Two equal rooms joined by three doors

The hard box 0 < x < 26, 0 < y < 12 has a thin hard wall at x = 13, open for 0 < y < 3, 5 < y < 6 and 9 < y < 11. Bound the lowest levels of the continuum −∇².

Bounds, including those on the lowest level's shift, are rounded outwards (lower ones down, upper ones up). Gaps and the shift come from the printed numbers.

Without the wall, the first levels are 205π²/24336 = 0.08314 and 313π²/24336 = 0.126939. With the doors shut, the first is 313π²/24336 = 0.126939. At energy E, the mode sin qy with q = mπ/12 has κ = √(q² − E), and with unit value at the wall and zero at both ends, its slope drops there by D = 2κ coth 13κ.

Weinstein's method lowers the levels by relaxing ψ = 0 on the wall to the single condition ∫gψ dy = 0. Take g = 10 on (3, 3.25), 5 on (3.25, 4.75), 11 on (4.75, 5), 12 on (6, 6.25), 5 on (6.25, 8.75), 9 on (8.75, 9), 5 on (11, 11.25) and 1 on (11.25, 12), so that G = ∫g sin qy dy = [10 cos(3q) − 5 cos(13q/4) + 6 cos(19q/4) − 11 cos(5q) + 12 cos(6q) − 7 cos(25q/4) + 4 cos(35q/4) − 9 cos(9q) + 5 cos(11q) − 4 cos(45q/4) − cos(12q)]/q. At E = 0.124:

m | κ | D | G | G²/D ≤
1 | 0.235502i | −5.870 | 27.249 | −126.4
2 | 0.3875 | 0.7751 | −1.010 | 1.4
3 | 0.7020 | 1.404 | −4.759 | 16.2
4 | 0.9862 | 1.972 | −0.068 | 0.1
5 | 1.2607 | 2.521 | −7.574 | 22.8
6 | 1.531 | 3.062 | −3.915 | 5.1
7 | 1.7984 | 3.597 | 6.005 | 10.1
8 | 2.0646 | 4.129 | 1.373 | 0.5
9 | 2.3297 | 4.659 | 5.397 | 6.3
10 | 2.594 | 5.188 | −5.048 | 5.0

The later terms add at most 27.2, for a total of at most −31.7. A negative total means that the constraint removes the one level below E, so λ₁ ≥ 0.124. From above, let ψ solve −∇²ψ = Eψ in each room. Across the doors it is piecewise linear, with 0 at the ends and 6 at 1.5, 6 at 2.5, 6 at 5.5, 5 at 9.5, 5 at 10 and 4 at 10.5. Its transform is F = [4 sin(3q/2) + 12 sin(5q/2) − 12 sin(3q) − 12 sin(5q) + 24 sin(11q/2) − 12 sin(6q) − 10 sin(9q) + 10 sin(19q/2) + 2 sin(10q) + 6 sin(21q/2) − 8 sin(11q)]/q². At E = 0.126:

m | κ | D | F | F²D ≤
1 | 0.23971i | −18.90 | 11.618 | −2551
2 | 0.3849 | 0.7699 | 3.638 | 11
3 | 0.7006 | 1.401 | 14.044 | 277
4 | 0.9852 | 1.970 | 2.360 | 11
5 | 1.260 | 2.520 | 11.165 | 315
6 | 1.530 | 3.060 | 4.921 | 75
7 | 1.798 | 3.596 | −5.024 | 91
8 | 2.064 | 4.128 | −0.790 | 3
9 | 2.3293 | 4.659 | −5.366 | 135
10 | 2.594 | 5.188 | 3.333 | 58

The later terms add at most 410, for a total of at most −1165. This has the sign of ∫|∇ψ|² − Eψ², so λ₁ ≤ 0.126. With several functions of each kind the sums become matrices, whose negative eigenvalues count the levels. The first row below starts afresh, with a constant g on each piece of wall and a single hat function in each door, and later rows subdivide these, most finely near the wall's tips. Levels that the first row already fixes to within 0.05% are left out.

functions g, ψ | λ₁ | λ₃ | λ₅ | λ₁'s gap/shift | time
3, 3 | 0.1243 to 0.1256 | 0.2909 to 0.2963 | 0.3243 to 0.3292 | 63% | 0.2 s
15, 11 | 0.12474 to 0.12505 | 0.2928 to 0.2941 | 0.3273 to 0.3279 | 15% | 0.3 s
28, 23 | 0.124844 to 0.124921 | 0.2932 to 0.2936 | 0.3275 to 0.3277 | 3.7% | 0.5 s
57, 51 | 0.1248772 to 0.1248841 | 0.2933 to 0.2934 | 0.3275 to 0.3276 | 0.34% | 0.9 s

The shift of λ₁ from the shut room is 0.002054 to 0.002062, and the table divides by the first. This shift is also the splitting from the lowest odd state, since that ignores the doors.